Ground-state conditions on ⟨Z⟩ for the spin-1/2 anisotropic XY model in a field on a bond-depleted pyrochlore lattice, J = (1, 0.5, 1, 0.4), η = 0.25, h = 1.2

Spins 1/2 with Pauli matrices X, Y, Z sit on an infinite pyrochlore lattice with 1/3 of its bonds removed. Its 3D cell has eight sites (A1 to A4, B1 to B4), and A4(0,0,1) is A4 shifted by (0,0,1) cells. Each cell's 16 bonds form four symmetry classes:
class 1, J₁ = 1: A1–B1, A2–B4, A3–B2, A4–B3 (making dimers)
class 2, J₂ = 0.5: A1–A2, A1–A3, A2–A4, A3–A4(0,0,1) (making chains)
class 3, J₃ = 1: A1–B2, A2–B1, A3–B3(0,0,1), A4–B4 (making dimers)
class 4, J₄ = 0.4: A1–B1(1,0,0), A2–B4(0,−1,0), A3–B2(0,1,0), A4–B3(−1,0,0) (making dimers)
H = Σ J (XᵢXⱼ + η YᵢYⱼ) − h Σ Zᵢ counts each bond once, with η = 0.25 and h = 1.2. Bound m(A), the mean of ⟨Z⟩ over the A sites, from both sides, for every periodic state that has the least energy per site, e.

Bounds and ranges are rounded outwards (lower ends down, upper ends up). Widths and percentages come from the printed numbers.

Let x₁, x₂, x₃, x₄ be the means of ⟨XX⟩ over each class, y₁, y₂, y₃, y₄ those of ⟨YY⟩ over each class and m(A), m(B) those of ⟨Z⟩ over each letter's sites. Then e = 0.5 x₁ + 0.25 x₂ + 0.5 x₃ + 0.2 x₄ + 0.125 y₁ + 0.0625 y₂ + 0.125 y₃ + 0.05 y₄ − 0.6 m(A) − 0.6 m(B). A ground state is stationary, ⟨[H, O]⟩ = 0 for any local O. It is also stable, ⟨P†[H, P]⟩ ≥ 0, as no local operator P can lower its energy (Bratteli–Kishimoto–Robinson). Both conditions are linear in the state, so they survive averaging over symmetries.

Call A1 site 0 and its neighbours B1, A2, A3, B2, B1(1,0,0) sites 1 to 5. Then
  [H, X₀]/2i = −1.2 Y₀ − 0.25 Z₀Y₁ − 0.125 Z₀Y₂ − 0.125 Z₀Y₃ − 0.25 Z₀Y₄ − 0.1 Z₀Y₅
  [H, Y₀]/2i = 1.2 X₀ + Z₀X₁ + 0.5 Z₀X₂ + 0.5 Z₀X₃ + Z₀X₄ + 0.4 Z₀X₅
For P = aX₀ + ibY₀, stability reads a²(1.2 m(A) − 0.25 y₁ − 0.25 y₂ − 0.25 y₃ − 0.1 y₄) + 2ab(−1.2) + b²(1.2 m(A) − x₁ − x₂ − x₃ − 0.4 x₄) ≥ 0 for all real a and b. In particular a = ±b gives 2.4 m(A) − 0.25 y₁ − 0.25 y₂ − 0.25 y₃ − 0.1 y₄ − x₁ − x₂ − x₃ − 0.4 x₄ − 2.4 ≥ 0 and 2.4 m(A) − 0.25 y₁ − 0.25 y₂ − 0.25 y₃ − 0.1 y₄ − x₁ − x₂ − x₃ − 0.4 x₄ + 2.4 ≥ 0.
Stationarity of Y₀X₁, with equivalent strings merged and A1(−1,0,0) as site 6, is
  m(A) − 0.25 m(B) + 1.2 x₁ − 1.2 y₁ − 0.25 ⟨Y₀Z₁Y₂⟩ − 0.1 ⟨Y₀Z₁Y₆⟩ + 0.5 ⟨Z₀X₁X₂⟩ + 0.5 ⟨Z₀X₁X₃⟩ + ⟨Z₀X₁X₄⟩ + 0.4 ⟨Z₀X₁X₅⟩ = 0.

Any state bounds e from above. These repeat a unit along the given cell vectors, perhaps with commuting or disjoint gates on top, so that interval arithmetic can evaluate them on the infinite lattice.
optimized unit | repeated by | e ≤
eight unentangled spins | (1,0,0) (0,1,0) (0,0,1) | −1.3386
eight spins with 16 commuting gates exp(−iθSᶻSᶻ), one a bond, in local axes | (1,0,0) (0,1,0) (0,0,1) | −1.3450
one 16-site cluster | (1,0,0) (0,1,0) (0,0,2) | −1.3446
one 16-site cluster joined by two 4-site gates | (1,1,0) (1,0,−1) (1,−1,0) | −1.3453

The matrix ⟨P†Q⟩ over any list of operators is positive semidefinite in every state. A ground state averaged over symmetries keeps its energy, so entries can be equated under translations and 4 point operations, and many vanish or coincide by spin symmetries and time reversal. Optimizing over the remaining entries, or moments, is a semidefinite program, whose dual certificate is verified in interval arithmetic. Lists are centred on A1 and B1, with 1 included, and reach is the sum of an operator's sites' distances from the centre, in bonds. This positivity uses X, Y, Z to reach 2 (48+42); H's own bond strings to reach 2 (14+8); other Pauli strings on bonds to reach 2 (49+28). Stability uses X, Y, Z to reach 1 (18+12); bond strings to reach 1 (45+27). The equations come from those short products O of two listed operators whose commutator needs no new moment. Each row minimizes and maximizes m(A), and also e where no trial energy is assumed.
row | constraints | moments | equations | m(A) | width, of the possible 2 | e | seconds for m(A)
1 | positivity, and e at most the unentangled state's | 973 | 0 | 0.618 to 0.905 | 14% | ≥ −1.3543 | 2
2 | positivity, and e at most the best trial state's | 973 | 0 | 0.660 to 0.878 | 11% | ≥ −1.3543 | 1
3 | positivity and stationarity, with no trial state | 973 | 34 | −0.977 to 0.978 | 98% | −1.3542 to 1.7094 | 1
4 | row 3, and stability for P on one site | 973 | 34 | 0.681 to 0.937 | 13% | −1.3542 to −1.2252 | 1
5 | row 3, and stability for sums of one-site operators | 973 | 34 | 0.707 to 0.928 | 11% | −1.3542 to −1.2767 | 2
6 | row 5, with bond strings in those sums | 1307 | 94 | 0.733 to 0.923 | 9.5% | −1.3542 to −1.3033 | 5
7 | row 6 without stationarity | 1307 | 0 | 0.731 to 0.928 | 9.9% | −1.3543 to −1.2999 | 3
8 | row 6, and e at most the best trial state's | 1307 | 94 | 0.733 to 0.844 | 5.6% | ≥ −1.3542 | 4
9 | row 8 with longer lists | 3427 | 94 | 0.741 to 0.834 | 4.7% | ≥ −1.3519 | 48

Row 9 takes three-spin products to reach 2 (270+81) for positivity. The trial energy alone (row 2) leaves a window of 0.218, stability and stationarity alone (row 6) leave 0.19, and together (row 8) they leave 0.111. With no wavefunction at all, the conditions prove e ≤ −1.3033, which is weaker than even the unentangled state.

The rows' certificates aren't printed. Row 9 gives the best lower bound on e, and a trial state the best upper one. So −1.3519 ≤ e ≤ −1.3453, which is 0.0067 to 0.0133 below the unentangled state's −1.3386. Diagonalizing 16 sites with periods (1,1,0) (1,−1,0) (0,0,1) gives an uncertified −1.3489.
The result is 0.741 ≤ m(A) ≤ 0.834, from row 9. The unentangled state has 0.692, which is ruled out, and the best trial state has 0.740, which is ruled out. Row 8 also bounds other symmetry-averaged means:
mean | proved range
x₁ | −0.559 to −0.379
x₂ | 0.142 to 0.443
x₃ | −0.559 to −0.379
XX on A1–B4(0,−1,0) (2 steps apart) | −0.546 to −0.131
XX on A1–A4 (2 steps apart) | −0.057 to 0.486
XX on A1–A2(0,−1,0) (3 steps apart) | −0.047 to 0.520

At other fields, row 6 needs no trial state to give:
h | m(A) | e | width of e's range, relative to its lower end
0.45 | −0.166 to 0.747 | −1.0227 to −0.5601 | 45%
0.7 | 0.206 to 0.846 | −1.0936 to −0.8066 | 26%
0.95 | 0.507 to 0.892 | −1.1973 to −1.0643 | 11%
1.45 | 0.859 to 0.943 | −1.5601 to −1.5417 | 1.2%
1.7 | 0.928 to 0.957 | −1.7907 to −1.7820 | 0.49%
2.2 | 0.966 to 0.972 | −2.2698 to −2.2668 | 0.13%